Extending a lower bound as orbitals are added: 8 electrons in 6 orbitals of [H₂N···H···H]⁻ with H1 1.41 Å from N and 0.89 Å from H5

The reacting complex [H₂N···H···H]⁻, with H1 1.41 Å from N and 0.89 Å from H5, in a straight line. Bond lengths in Å: N–H4 1.01. We keep 8 electrons in 6 localized RHF/cc-pVDZ orbitals, and freeze the other 4. Filled in the mean field: 1 = σ(N–H4), 2 = σ(H1–N), 3 = sp(N), 4 = σ(H1–H5). Empty: 5 = σ*(N–H4), 6 = σ*(N–H1–H5).

Let a_p and b_p remove an up and a down electron from orbital p, and E_pq = a_p†a_q + b_p†b_q. Then H = Σ h_pq E_pq + ½ Σ (pq|rs) (E_pq E_rs − δ_qr E_ps) is defined by these rounded integrals, with h_pq = h_qp and (pq|rs) = (qp|rs) = (rs|pq). Any others are set to zero. That can drop small repulsion integrals, apart from their mean field, which we add to h. With that and the rounding, this H is only a model of the active space. Energies are in millihartree.
h11 = −3543, h22 = −3555, h33 = −3330, h44 = −2315, h55 = −2640, h66 = −2250, h12 = −230, h13 = −169, h14 = 5, h15 = −551, h16 = −30, h23 = −137, h24 = −189, h25 = −31, h26 = −372, h34 = −2, h35 = −11, h36 = −30, h45 = −15, h46 = 349, h56 = 21
(11|11) = 730, (11|22) = 483, (11|33) = 504, (11|44) = 218, (11|55) = 664, (11|66) = 327, (22|22) = 695, (22|33) = 528, (22|44) = 323, (22|55) = 491, (22|66) = 496, (33|33) = 704, (33|44) = 230, (33|55) = 513, (33|66) = 358, (44|44) = 582, (44|55) = 217, (44|66) = 524, (55|55) = 660, (55|66) = 331, (66|66) = 615
(12|12) = 30, (13|13) = 34, (15|15) = 167, (23|23) = 42, (24|24) = 16, (25|25) = 29, (26|26) = 101, (35|35) = 34, (36|36) = 13, (46|46) = 117
(11|12) = 40, (11|13) = 20, (11|15) = 36, (11|23) = −18, (11|25) = 32, (11|26) = 100, (11|35) = 37, (11|36) = −15, (11|46) = −51, (22|12) = 32, (22|15) = 125, (22|16) = 14, (22|23) = 24, (22|24) = 25, (22|26) = 102, (22|35) = −23, (22|36) = 17, (22|46) = −92, (33|13) = 37, (33|15) = 135, (33|16) = −14, (33|23) = 34, (33|25) = −16, (33|26) = 118, (33|46) = −57, (33|56) = −25, (44|14) = −13, (44|15) = 22, (44|16) = 16, (44|24) = 16, (44|26) = −85, (44|36) = 13, (44|45) = 15, (44|46) = 31, (55|12) = 29, (55|13) = 12, (55|15) = 36, (55|25) = 21, (55|26) = 108, (55|35) = 26, (55|46) = −50, (66|14) = −14, (66|15) = 66, (66|16) = 19, (66|23) = 12, (66|24) = 40, (66|26) = −51, (66|35) = −12, (66|36) = 18, (66|46) = −64
(12|16) = 13, (12|25) = 24, (12|56) = 12, (13|15) = 16, (13|35) = 25, (15|26) = 48, (15|46) = −14, (23|36) = 19, (24|26) = −20, (24|46) = −36, (25|56) = 14

We have numbered the empty orbitals roughly in order of falling occupation, from a preliminary diagonalization of the whole active space. We begin with orbitals 1 to 5, dropping every term of H that has another, and then bring back orbital 6. H, E₀, the operators and the sums over orbitals always refer to the orbitals kept so far.

E₀ is the lowest energy of this finite-basis H for 8 electrons with total spin 0. ⟨H⟩ is linear in the moments γ_pq = ⟨E_pq⟩ and Γ(pq|rs) = ⟨E_pq E_rs⟩ − δ_qr γ_ps, the spin-free one- and two-electron reduced density matrices (RDMs). As H is real, we can take the state to be real, with γ_pq = γ_qp and Γ(pq|rs) = Γ(rs|pq) = Γ(qp|sr). Minimizing ⟨H⟩ over all values of the moments that meet a chosen set of necessary conditions is a semidefinite program, and gives a lower bound (the variational 2-RDM method, or bootstrap).

Our operators are the excitations E_pq, the triplet excitations M_pq = √6 b_p†a_q, the singlet pairs S_pq = b_q a_p + b_p a_q, the triplet pairs T_pq = √6 a_q a_p, the hole pairs S† and T†, and c_p = √2 a_p and c†. The square roots only clear fractions. Averaging a state over all directions of its spin leaves γ and Γ unchanged, so we always do so, for trial states too. Then γ and Γ determine the averages of our operators' products. Normal ordering gives
⟨M_pq†M_rs⟩ = 3δ_pr γ_qs − Γ(qp|rs) − 2Γ(qs|rp)
⟨S_pq†S_rs⟩ = Γ(pr|qs) + Γ(ps|qr)
⟨T_pq†T_rs⟩ = Γ(pr|qs) − Γ(ps|qr)
For holes, add 2δ_pq w_rs + 2δ_rs w_pq − δ_ps w_rq − δ_rq w_ps to each Γ(pq|rs), where w = δ − γ.

The N-representability conditions that we impose are:
- Sum rules, two for the number of electrons and one for the total spin: Σ γ_pp = 8, Σ_r Γ(pq|rr) = 7γ_pq and Σ_r Γ(pr|rq) = −2γ_pq.
- Box bounds: 0 ≤ γ_pp ≤ 2, 0 ≤ Γ(pp|qq) ≤ 4, and any other γ is within ±1 and Γ within ±2.
- ⟨A†A⟩ ≥ 0 for each single operator A above.
- The square O†O has ⟨O†O⟩ ≥ 0 for every real combination O of the operators in a chosen basis, so that their moment matrix ⟨A†B⟩ is positive semidefinite. It has a block for each type of operator, and the constant 1 counts as type E. Complete blocks give the P (S, T), Q (S†, T†) and G (E, M) conditions. With only two holes, as at the start, Q alone would already be exact.

This H is small enough to diagonalize, so we do that first. To make a trial state, we take the main kets of the exact lowest state, and optimize and round their amplitudes. This trial state, which we don't normalize, gives an upper bound. In its kets, pq creates the singlet pair a_p†b_q† + a_q†b_p†, and pp creates a_p†b_p†.
ψ = 200|11 22 33 44⟩ − 19|22 33 44 55⟩ − 4|11 22 44 55⟩ − 3|11 33 44 55⟩ − 2|12 33 44 55⟩ − 2|13 22 44 55⟩
Its energy is U ≈ −13891.731, and its correlation energy, counted from its first ket, is 16.7. The orbitals hold 1.98, 2.00, 2.00, 2.00 and 0.02 electrons. By the gap we mean U minus the lower bound, and by a gain or loss a rise or fall of the lower bound. We also solve with complete blocks beforehand, and use that bound and E₀ to judge our progress and decide when to stop.

We start with the operators that come nearest to annihilating ψ, those whose ⟨A†A⟩ in ψ is under 0.1 times its average over all states with this number and spin:
Block E: all but the constant, E11, E22, E33, E44, E51, E52, E53 and E54
Block M: all but M51, M52, M53 and M54
Block S: S15, S25, S35, S45, S55
Block S†: all but S11† and S55†
Block T: T15, T25, T35, T45
Block c: c5
Block c†: all but c5†
The bound is then −14339.

At each step we look for single operators or small groups that would rule out the current minimizer, and shortlist them, mainly by cheap estimates that use ψ. We try each candidate by solving again, and keep the one that raises the bound most per operator. Those that we show or work through are picked afterwards: the winner, and a sample that favours large gains and violations. Choices are made before rounding, and ties or very near ties are broken arbitrarily. Gains, losses and computed bounds follow from the rounded gaps, so a very small gain or loss shows as zero. Moments, matrix entries, weights and other diagnostics are each rounded from unrounded values, so they can disagree in the last digits, or show as zero when small. Numbers are computed in floating point unless they are called proved. Proved bounds are rounded outwards, and the windows between them come from the printed numbers, as do percentages. By the minimizer we mean the optimal moments, taken near their analytic centre if they aren't unique.

In tables, O combines the new operators, and perhaps some already in the basis, so that its square has a negative average at the minimizer.

Steps 1 and 2, showing only what we keep:
step | gap | add | O | ⟨O†O⟩ | in ψ | gain
1 | 447 | M51 | M15 − 0.6 M51 | −5.0 | 1.5 | 322
2 | 125.3 | S55† | S22† + 0.6 S55† | −3.4 | 1.4 | 124.8

With 2 operators added, the gap is 0.452. We stop here, and accept this gap against the 0.052 that complete blocks would leave. We try removing each operator in turn, and drop 36 that add little. We keep these, with a gap of 0.467:
Block M: all but M14, M34, M43, M44, M52, M53 and M54
Block S†: all but S11† and S44†

The sum-of-squares certificate for the conditions that we chose, rounded to rational numbers and verified in exact arithmetic, proves E₀ ≥ −13892.199.

With the trial state, we have proved −13892.199 ≤ E₀ ≤ −13891.731, a window of 0.468, or 2.8% of ψ's correlation energy. Our earlier diagonalization gave E₀ ≈ −13891.783, so the lower bound is off by 0.416 and the upper by 0.052.

Now bring back orbital 6, σ*(N–H1–H5). That can lower E₀, so the last lower bound need not hold.

As before, we first diagonalize H, solve with complete blocks, and make a trial state:
ψ = 200|11 22 33 44⟩ − 18|22 33 44 55⟩ − 14|11 22 33 66⟩ − 10|11 33 44 66⟩ − 4|11 22 44 55⟩ − 4|15 26 33 44⟩ − 3|11 33 44 55⟩ − 2|12 33 44 55⟩ − 2|13 22 44 55⟩ − |11 24 33 66⟩ + |15 22 33 46⟩ + |22 33 55 66⟩ + |33 44 55 66⟩
Its energy is U ≈ −13909.217, and its correlation energy, counted from its first ket, is 34. The orbitals hold 1.98, 1.99, 2.00, 1.99, 0.02 and 0.02 electrons.

With the basis that we have, the bound is −18946.

The dual solution is a certificate: it writes ⟨H⟩ as the bound plus nonnegative terms, such as weighted squares. A term's slack is its value in ψ, so the slacks add up to the gap and show where the bound, or ψ, falls short. In a tight certificate, an operator's square can therefore have a large weight only if the operator nearly annihilates ψ. A certificate's split into squares isn't unique, so squares that we quote in different places can come from different splits.

No operator in the basis acts on the new orbital yet. So for as long as box bounds account for over 30% of the gap, we try whole classes of operators that do, and keep the class that gains most per operator if it closes at least a fifth of the gap. The gap is 5037.
Terms with most slack, taking at most one from each block: 284(2 − Γ(26|44)) has 569; 244(2 − Γ(26|66)) has 489; 162(2 + Γ(44|46)) has 324.
The off-diagonal moments that lower the minimizer's energy most, relative to ψ, are Γ(26|33) = −2 (0.00 in ψ; coefficient 236 in ⟨H⟩, counting every term with this moment), Γ(26|55) = −2 (0.00 in ψ; coefficient 216 in ⟨H⟩) and Γ(22|26) = −2 (0.00 in ψ; coefficient 204 in ⟨H⟩).
add | gain
E16, E26, E36, E46, E56 | 247
E16, E26, E36, E46, E56, E61, E62, E63, E64, E65, E66 | 1197
E61, E62, E63, E64, E65 | 104
M16, M26, M36, M46, M56 | 2761
M16, M26, M36, M46, M56, M61, M62, M63, M64, M65, M66 | 4563
M61, M62, M63, M64, M65 | 2547
S16, S26, S36, S46, S56, S66 | 821
S16†, S26†, S36†, S46†, S56†, S66† | 2480
T16, T26, T36, T46, T56 | 96
T16†, T26†, T36†, T46†, T56† | 92
We keep M16, M26, M36, M46 and M56.

The gap is 2276.
Slack in each block or other part of the certificate, leaving out any that rounds to zero: box bounds 2118, single operators 10, M 85, S† 63.
Off the diagonal, the energy is lowered most by Γ(26|33) = −2 (0.00 in ψ; coefficient 236 in ⟨H⟩), Γ(26|55) = −2 (0.00 in ψ; coefficient 216 in ⟨H⟩), Γ(22|46) = 1.80 (0.00 in ψ; coefficient −184 in ⟨H⟩) and Γ(11|26) = −1.45 (0.00 in ψ; coefficient 200 in ⟨H⟩).
add | gain
E16, E26, E36, E46, E56 | 105
E16, E26, E36, E46, E56, E61, E62, E63, E64, E65, E66 | 783
E61, E62, E63, E64, E65 | 92
M61, M62, M63, M64, M65 | 1172
M61, M62, M63, M64, M65, M66 | 1802
S16, S26, S36, S46, S56, S66 | 466
S16†, S26†, S36†, S46†, S56†, S66† | 1100
T16, T26, T36, T46, T56 | 89
T16†, T26†, T36†, T46†, T56† | 193
We keep M61, M62, M63, M64, M65 and M66.

If a square averages to −v at the minimizer, forcing it up to zero should raise the bound by about kv²/2, where k is its stiffness. A new operator often gains more than that, since it allows other squares too. One extra solve gives the stiffness of every square: 1/k = gᵀ(∇²Φ)⁻¹g, where g is the gradient of that average with respect to the independent moments, and Φ = −μ Σ log det is the interior-point solver's barrier, summed over the blocks and scalar inequalities, at the central path's point with μ = gap/200.

Step 1. The gap is 474. We try 19 candidates, and show 12.
Slack by part: single operators 9, M 334, S† 131.
(a) The minimizer has Γ(33|46) = 0.85 (0.00 in ψ; coefficient −114 in ⟨H⟩), γ44 = 1.16 (1.99 in ψ), Γ(33|66) = 1.69 (0.03 in ψ), γ46 = −0.02, γ66 = 1.04, Γ(33|44) = 2.01, Γ(34|43) = −0.56, Γ(34|63) = 0.00 and Γ(36|63) = −0.88. For O = M34 + 0.8 M36,
⟨O†O⟩ = [3γ44 − 2Γ(33|44) − Γ(34|43)] + 0.64[3γ66 − 2Γ(33|66) − Γ(36|63)] + 1.6[3γ46 − 2Γ(33|46) − Γ(34|63)] = 0.02 + 0.40 − 2.82 = −2.40, against less than 0.01 in ψ.
Adding M34 would give the enlarged matrix the lowest eigenvalue −2.1, whose eigenvector's square has stiffness 2.0, which suggests a gain of 4. It gains 40.
(b) The minimizer has γ66 = 1.04 (0.02 in ψ) and Γ(26|44) = 1.61 (0.00 in ψ; coefficient −170 in ⟨H⟩). For A = T46† and B = T24†,
⟨A†A⟩ = 6 − 3γ44 − 3γ66 + Γ(44|66) − Γ(46|64) = 0
⟨A†B⟩ = 3γ26 + Γ(24|46) − Γ(26|44) = −3.32, ⟨B†B⟩ = 6 − 3γ22 − 3γ44 + Γ(22|44) − Γ(24|42) = 0.50
So O = A + 0.9B has ⟨O†O⟩ = −5.6, against 0 in ψ.
Adding T24† and T46† would give eigenvalue −3.1 and stiffness 83, so we expect 399. They gain 219.
(c) The minimizer has Γ(44|44) = 0.31 (1.99 in ψ) and Γ(44|46) = −0.80 (0.00 in ψ; coefficient 62 in ⟨H⟩). For A = S44† and B = S46†,
⟨A†A⟩ = 4 − 4γ44 + 2Γ(44|44) = 0
⟨A†B⟩ = −2γ46 + 2Γ(44|46) = −1.55, ⟨B†B⟩ = 2 − γ44 − γ66 + Γ(44|66) + Γ(46|64) = 0
So O = A + B has ⟨O†O⟩ = −3.1, against 0.02 in ψ.
Adding S44† and S46† would give eigenvalue −1.8 and stiffness 100, so we expect 162. They gain 230, and separately they gain 55 and 62.
Gains from other candidates: E26, E33 and E44 → 202; M43 → 10; M52 → 33; M53 → 7; S11† → 110; S26† → 24; S44† → 55; S46† → 62; T24†, T34† and T46† → 243.
We keep S44† and S46†. Since S44† puts an electron into the nearly full σ(H1–H5), it nearly annihilates ψ, and its square averages to only 0.019 there. The new certificate has S44† in the square of S44† + 0.49 S46† + 0.15 S22† + 0.12 S24† + …, with weight 152, and its cross terms with S44† supply −75 of the coefficient −378 of γ24 in ⟨H⟩.

Step 2. The gap is 244.2. We try 19 candidates, and show 8.
Terms with most slack: the square of M25 − 0.55 M61 − 0.41 M22 − 0.34 M26 + … with weight 47 has 89.
(a) The minimizer has Γ(44|44) = 0.62 (1.99 in ψ), Γ(46|46) = −0.72 (−0.14 in ψ; coefficient 117 in ⟨H⟩), γ44 = 1.29, γ66 = 0.79 and Γ(66|66) = 0.54. For O = S44† + 0.5 S66†,
⟨O†O⟩ = [4 − 4γ44 + 2Γ(44|44)] + 0.25[4 − 4γ66 + 2Γ(66|66)] + 2Γ(46|46) = 0.08 + 0.48 − 1.44 = −0.88, against 0.73 in ψ.
Adding S66† would give eigenvalue −1.1 and stiffness 180, so we expect 109. It gains 81.4.
(b) The minimizer has Γ(33|46) = 0.87 (0.00 in ψ; coefficient −114 in ⟨H⟩) and γ44 = 1.29 (1.99 in ψ). For A = M34 and B = M36,
⟨A†A⟩ = 3γ44 − 2Γ(33|44) − Γ(34|43) = 0
⟨A†B⟩ = 3γ46 − 2Γ(33|46) − Γ(34|63) = −1.36, ⟨B†B⟩ = 3γ66 − 2Γ(33|66) − Γ(36|63) = 0.46
So O = A + 0.8B has ⟨O†O⟩ = −1.9, against less than 0.01 in ψ.
Adding M34 would give eigenvalue −1.6 and stiffness 1.7, so we expect 2.2. It gains 19.2.
(c) The minimizer has Γ(11|66) = 1.21 (0.03 in ψ) and Γ(15|26) = −0.88 (−0.08 in ψ; coefficient 96 in ⟨H⟩). For A = M16, B = M12 and C = M52,
⟨A†A⟩ = 3γ66 − 2Γ(11|66) − Γ(16|61) = 0.39
⟨A†B⟩ = 3γ26 − 2Γ(11|26) − Γ(12|61) = 0.37, ⟨B†B⟩ = 3γ22 − 2Γ(11|22) − Γ(12|21) = 0.57
⟨A†C⟩ = −2Γ(15|26) − Γ(16|25) = 1.28, ⟨B†C⟩ = −Γ(12|25) − 2Γ(15|22) = 0.02, ⟨C†C⟩ = 3γ22 − 2Γ(22|55) − Γ(25|52) = 3.13
So O = A − 0.4B − 0.4C has ⟨O†O⟩ = −0.33, against 0.86 in ψ.
Adding M52 would give eigenvalue −0.41 and stiffness 220, so we expect 18. It gains 25.5.
Gains from other candidates: M14 → 29.3; S11† → 65.5; S26† → 51.9; T24† and T46† → 93.4; T26† and T46† → 41.4.
We keep S66†, which puts a singlet pair into σ*(N–H1–H5).

Step 3. The gap is 162.8. We try 18 candidates.
Terms with most slack: the square of M25 − 0.45 M61 − 0.31 M45 − 0.22 M26 + … with weight 65 has 74.
Off the diagonal, the energy is lowered most by Γ(26|33) = −0.59 (0.00 in ψ; coefficient 236 in ⟨H⟩), γ15 = 0.11 (0.00 in ψ; coefficient −1102 in ⟨H⟩) and Γ(26|44) = 0.70 (0.00 in ψ; coefficient −170 in ⟨H⟩).
As a check, we then solve for each operator not yet in block M, with these gains: M14 → 30.0; M34 → 14.3; M43 → 4.8; M44 → 0.0; M52 → 27.2; M53 → 2.4; M54 → 19.5.
And for each not yet in block S†: S11† → 44.0; S16† → 7.2; S26† → 15.2; S36† → 14.6; S56† → 1.7.
The best of these is also the best of our candidates. We keep S11†, which puts a singlet pair into σ(N–H4). To see why S11† and S55† go together, note that S11†|22 33 44 55⟩ = S55†|11 22 33 44⟩. These kets have amplitudes −18 and 200 in ψ, so they cancel in S11† + 0.09 S55†. Its square averages to 0.00001 in ψ, against 0.032 for S11† alone. The new certificate has S11† in the square of S11† + 0.25 S12† + 0.24 S35† + 0.19 S55† + …, with weight 163, and its cross terms with S11† supply 124 of the coefficient 167 of Γ(15|15) in ⟨H⟩.

Step 4. The gap is 118.8. We try 17 candidates, and show 9.
Off the diagonal, the energy is lowered most by Γ(33|46) = 0.91 (0.00 in ψ; coefficient −114 in ⟨H⟩), Γ(26|33) = −0.43 (0.00 in ψ; coefficient 236 in ⟨H⟩), Γ(15|26) = −1.04 (−0.08 in ψ; coefficient 96 in ⟨H⟩) and γ15 = 0.08 (0.00 in ψ; coefficient −1102 in ⟨H⟩).
add | lowest eigenvector of the enlarged matrix | eigenvalue −v | eigenvector's square in ψ | k | kv²/2 | gain
E15, E62 | 0.9 E15 + 0.5 E62 | −0.41 | 0.37 | 210 | 18 | 19.7
E15, E62, E64 | 0.9 E15 + 0.4 E62 − 0.3 E64 | −0.68 | 0.50 | 140 | 32 | 35.7
M14 | 0.7 M14 − 0.6 M16 − 0.2 M36 − 0.1 M46 + … | −1.3 | 0.03 | 17 | 14 | 21.9
M34 | 0.7 M34 + 0.7 M36 + 0.08 M35 − 0.07 M55 + … | −1.2 | 0.01 | 7.6 | 5.5 | 13.9
M52 | 0.8 M16 − 0.3 M56 + 0.3 M25 − 0.3 M52 + … | −0.31 | 0.40 | 220 | 11 | 18.5
S26† | 0.8 S26† + 0.5 S46† − 0.2 S44† + 0.1 S22† + … | −0.12 | 0.015 | 760 | 5.5 | 9.6
S36† | 0.8 S36† − 0.6 S34† + 0.1 S23† − 0.08 S24† + … | −0.39 | 0.007 | 38 | 2.9 | 13.9
T14†, T16†, T45† | 0.7 T16† + 0.7 T14† + 0.3 T45† | −1.5 | 0.03 | 23 | 26 | 25.2
T24†, T46† | 0.8 T46† + 0.6 T24† | −1.1 | 0 | 57 | 34 | 33.8
We keep M14, which moves an electron from σ(H1–H5) to σ(N–H4) and flips its spin. Since M14 puts an electron into the nearly full σ(N–H4), it nearly annihilates ψ, and its square averages to only 0.054 there. The new certificate has M14 in the square of M14 + 0.81 M56 + 0.81 M24 + 0.43 M15 + …, with weight 18.

Step 5. The gap is 96.9. We try 15 candidates, and show 9.
Terms with most slack: the square of M25 − 0.33 M65 − 0.3 M45 − 0.26 M61 + … with weight 119 has 43; the square of S11† + 0.65 S22† + 0.63 S15† + 0.55 S44† + … with weight 65 has 12.
add | eigenvector | −v | in ψ | k | kv²/2 | gain
E15, E62 | 0.9 E15 + 0.4 E62 | −0.40 | 0.35 | 230 | 18 | 22.0
M34 | 0.7 M34 − 0.4 M25 + 0.3 M35 − 0.2 M31 + … | −0.25 | 0.060 | 1.4 | <0.1 | 2.5
M52 | 0.8 M16 − 0.3 M56 − 0.3 M12 − 0.2 M52 + … | −0.30 | 0.33 | 310 | 14 | 20.6
M53 | 0.5 M35 − 0.4 M16 − 0.3 M31 − 0.1 M53 + … | −0.044 | 0.16 | 670 | 0.6 | 1.7
M54 | 0.6 M16 + 0.6 M14 − 0.3 M12 + 0.2 M54 + … | −0.13 | 0.23 | 310 | 2.6 | 5.5
S16† | 0.6 S16† + 0.5 S12† + 0.3 S25† − 0.3 S23† + … | −0.077 | 0.021 | 580 | 1.7 | 3.2
S26† | 0.8 S26† + 0.5 S46† − 0.2 S11† + 0.2 S23† + … | −0.093 | 0.019 | 610 | 2.6 | 5.8
T12†, T16†, T56† | 0.8 T12† + 0.4 T16† + 0.3 T56† | −0.65 | 0.48 | 100 | 21 | 28.5
T24†, T46† | 0.8 T46† + 0.6 T24† | −0.82 | 0 | 47 | 16 | 22.8
We keep M52, which moves an electron from σ(H1–N) to σ*(N–H4) and flips its spin.

Step 6. The gap is 76.3. We try 15 candidates, and show 11.
(a) The minimizer has γ66 = 0.23 (0.02 in ψ) and Γ(24|46) = −0.25 (0.00 in ψ; coefficient −72 in ⟨H⟩). For A = T46† and B = T24†,
⟨A†A⟩ = 6 − 3γ44 − 3γ66 + Γ(44|66) − Γ(46|64) = 0
⟨A†B⟩ = 3γ26 + Γ(24|46) − Γ(26|44) = −0.67, ⟨B†B⟩ = 6 − 3γ22 − 3γ44 + Γ(22|44) − Γ(24|42) = 0.23
So O = A + 0.8B has ⟨O†O⟩ = −0.92, against 0 in ψ.
Adding T24† and T46† would give eigenvalue −0.57 and stiffness 52, so we expect 8.4. They gain 17.0.
(b) The minimizer has γ66 = 0.23 (0.02 in ψ) and Γ(36|63) = −0.20 (−0.02 in ψ; coefficient 13 in ⟨H⟩). For A = S36† and B = S46†,
⟨A†A⟩ = 2 − γ33 − γ66 + Γ(33|66) + Γ(36|63) = 0.00
⟨A†B⟩ = −γ34 + Γ(34|66) + Γ(36|64) = 0.067, ⟨B†B⟩ = 2 − γ44 − γ66 + Γ(44|66) + Γ(46|64) = 0.04
So O = A − 0.8B has ⟨O†O⟩ = −0.082, against 0.0011 in ψ.
Adding S36† would give eigenvalue −0.085 and stiffness 2.8, so we expect less than 0.1. It gains 2.0.
(c) The minimizer has Γ(15|26) = −0.76 (−0.08 in ψ; coefficient 96 in ⟨H⟩) and Γ(11|66) = 0.28 (0.03 in ψ). For A = M16, B = M12, C = M52 and D = M54,
⟨A†A⟩ = 3γ66 − 2Γ(11|66) − Γ(16|61) = 0.252
⟨A†B⟩ = 3γ26 − 2Γ(11|26) − Γ(12|61) = 0.131, ⟨B†B⟩ = 3γ22 − 2Γ(11|22) − Γ(12|21) = 0.18
⟨A†C⟩ = −2Γ(15|26) − Γ(16|25) = 0.90, ⟨B†C⟩ = −Γ(12|25) − 2Γ(15|22) = 0.05, ⟨C†C⟩ = 3γ22 − 2Γ(22|55) − Γ(25|52) = 5.23
⟨A†D⟩ = −2Γ(15|46) − Γ(16|45) = −0.80, ⟨B†D⟩ = −Γ(12|45) − 2Γ(15|42) = 0.03, ⟨C†D⟩ = 3γ24 − 2Γ(24|55) − Γ(25|54) = 0.07, ⟨D†D⟩ = 3γ44 − 2Γ(44|55) − Γ(45|54) = 4.91
So O = A − 0.5B − 0.2C + 0.2D has ⟨O†O⟩ = −0.11, against 0.43 in ψ.
Adding M54 would give eigenvalue −0.12 and stiffness 480, so we expect 3.5. It gains 6.9.
Gains from other candidates: E15 and E62 → 9.4; E15, E62 and E64 → 16.8; M34 → 1.8; M43 → 0.4; S16† → 2.2; S26† → 7.0; T12†, T16† and T56† → 16.4; T26† and T46† → 8.3.
We keep T24† and T46†.

Step 7. The gap is 59.3. We try 28 candidates, and show 9.
Terms with most slack: the square of M25 − 0.55 M45 + 0.28 M15 − 0.24 M65 + … with weight 82 has 17.
add | eigenvector | −v | in ψ | k | kv²/2 | gain
E15, E26, E51, E62 | 0.7 E15 + 0.6 E26 + 0.3 E51 + 0.3 E62 | −0.40 | 0.17 | 250 | 20 | 34.6
E15, E62, E64 | 0.9 E15 + 0.3 E62 − 0.2 E64 | −0.31 | 0.24 | 250 | 12 | 23.7
E26, E46, E51 | 0.7 E26 − 0.6 E46 + 0.4 E51 | −0.30 | 0.23 | 230 | 10 | 21.6
E26, E51 | 0.9 E26 + 0.3 E51 | −0.19 | 0.16 | 460 | 8.3 | 14.5
M34 | 0.7 M34 + 0.5 M66 + 0.3 M14 + 0.3 M24 + … | −0.055 | 0.016 | 2.8 | <0.1 | 0.4
M54 | M16 + 0.1 M56 − 0.1 M52 + 0.1 M54 + … | −0.084 | 0.16 | 700 | 2.5 | 5.9
S16† | 0.7 S16† − 0.6 S25† + 0.2 S44† + 0.2 S45† + … | −0.041 | 0.0072 | 1000 | 0.8 | 4.1
S26† | 0.7 S26† + 0.5 S46† + 0.3 S23† + 0.3 S34† + … | −0.031 | 0.011 | 690 | 0.3 | 2.1
T34† | 0.7 T34† − 0.6 T46† − 0.4 T24† | −0.019 | 0 | 170 | <0.1 | 0.1
We keep E15, E26, E51 and E62.

Step 8. The gap is 24.73. We try 29 candidates, and show 6.
Slack by part: single operators 0.2, E 1.7, M 18.5, S† 4.3.
add | eigenvector | −v | in ψ | k | kv²/2 | gain
E36 | 0.7 E36 − 0.6 E26 − 0.3 E15 − 0.1 E51 + … | −0.016 | 0.0073 | 370 | 0.05 | 0.10
E46 | 0.8 E46 − 0.4 E15 − 0.3 E51 − 0.2 E26 + … | −0.19 | 0.12 | 260 | 4.7 | 8.30
E46, E64 | 0.7 E15 − 0.7 E46 − 0.2 E64 + 0.2 E51 + … | −0.31 | 0.14 | 130 | 6.2 | 11.07
E64 | E15 − 0.3 E64 + 0.1 E51 + 0.07 E62 + … | −0.17 | 0.14 | 270 | 3.9 | 9.99
S16† | 0.6 S16† + 0.5 S45† + 0.4 S12† − 0.3 S22† + … | −0.021 | 0.0089 | 1800 | 0.40 | 1.15
T14†, T56† | T14† − 0.2 T56† + 0.04 T24† + … | −0.15 | 0.18 | 160 | 1.8 | 3.38
We keep E64, which moves an electron from σ(H1–H5) to σ*(N–H1–H5).

Step 9. The gap is 14.74. We try 30 candidates, and show 10.
Slack by part: single operators 0.1, E 1.7, M 9.5, S† 3.4.
Terms with most slack: the square of M56 + 0.43 M22 + 0.24 M42 + 0.23 M12 + … with weight 72 has 3.5; the square of S44† + 0.53 S22† + 0.5 S24† + 0.25 S33† + … with weight 128 has 2.2.
add | eigenvector | −v | in ψ | k | kv²/2 | gain
E12 | 0.9 E15 + 0.3 E26 − 0.3 E12 + 0.1 E51 + … | −0.0045 | 0.0066 | 8100 | 0.08 | 0.54
E46 | 0.7 E46 − 0.7 E15 − 0.2 E26 − 0.1 E51 + … | −0.032 | 0.0091 | 1200 | 0.61 | 1.08
M34 | 0.7 M34 − 0.6 M36 + 0.3 M32 − 0.2 M31 + … | −0.053 | 0.0025 | 1.8 | <0.01 | 0.72
S11, S55 | S55 + 0.1 S11 | −0.031 | 0.0059 | 860 | 0.41 | 0.59
S22, S44, S66 | S66 + 0.1 S44 + 0.08 S22 | −0.035 | 0.010 | 1000 | 0.61 | 1.03
S16† | 0.5 S16† + 0.4 S25† − 0.4 S24† + 0.3 S12† + … | −0.0092 | 0.0072 | 2300 | 0.10 | 0.29
S26† | 0.7 S26† + 0.6 S46† − 0.3 S44† + 0.1 S34† + … | −0.021 | 0.0063 | 1400 | 0.31 | 0.93
S56† | 0.7 S12† + 0.4 S11† + 0.3 S22† + 0.06 S56† + … | −0.0056 | 0.0058 | 8000 | 0.13 | 0.33
T12† | 0.8 T46† + 0.5 T12† + 0.4 T24† | −0.0071 | 0.00064 | 680 | 0.02 | 0.08
T26† | 0.7 T26† + 0.6 T46† − 0.2 T24† | −0.042 | 0.0011 | 250 | 0.22 | 0.85
We keep E46, which moves an electron from σ*(N–H1–H5) to σ(H1–H5). The new certificate has E46 in the square of E15 + 0.53 E26 + 0.14 E51 − 0.13 E46 + …, with weight 228, and its cross terms with E46 supply −8.3 of the coefficient −28 of Γ(15|46) in ⟨H⟩.

Steps 10 and 11, showing only what we keep:
step | gap | add | O | ⟨O†O⟩ | in ψ | gain
10 | 13.66 | S26† | S46† + 0.9 S26† | −0.021 | 0.0018 | 1.01
11 | 12.65 | E11, E44, E55, E66 | E55 − 0.9 E66 + 0.6 E11 − 0.6 E44 | −0.056 | 0.018 | 4.66

With 30 operators added, the gap is 7.99. We stop here to keep the program small. We try removing each operator in turn, and drop M45, M63 and S14†, which add little. The gap is then 8.18.

The sum-of-squares certificate for the conditions that we chose, rounded to rational numbers and verified in exact arithmetic, proves E₀ ≥ −13917.40. These are some of its main squares:
weight | operator | slack
370 | E15 + 0.21 E26 + 0.16 E11 − 0.16 E44 + … | 0.9
198 | S44† + 0.24 S24† + 0.21 S46† + 0.16 S22† + … | 0.1
118 | E26 − 0.55 E46 − 0.27 E66 + 0.19 E55 + … | 0.6
78 | M46 + 0.3 M26 + 0.22 M42 + 0.18 M24 + … | 0.2
62 | E55 − 0.97 E66 + 0.77 E11 − 0.76 E44 + … | 1.0
The sum E11 + E55 counts the electrons in σ(N–H4) and σ*(N–H4) together, and that number fluctuates much less than its parts: its variance is 0.0028 in ψ, against 0.037 for E55 alone.

With the trial state, we have proved −13917.40 ≤ E₀ ≤ −13909.21, a window of 8.19, or 24% of ψ's correlation energy. Our earlier diagonalization gave E₀ ≈ −13909.95, so the lower bound is off by 7.45 and the upper by 0.74.

Here is a summary, with the gaps that complete blocks would leave, alone and with the T1 and T2 conditions (⟨O†O + OO†⟩ ≥ 0 for every cubic O):
orbitals | operators kept | gap | with P, Q and G | with T1 and T2 too
5 | 31 | 0.467 | 0.052 | 0.052
6 | 58 | 8.18 | 1.744 | 0.735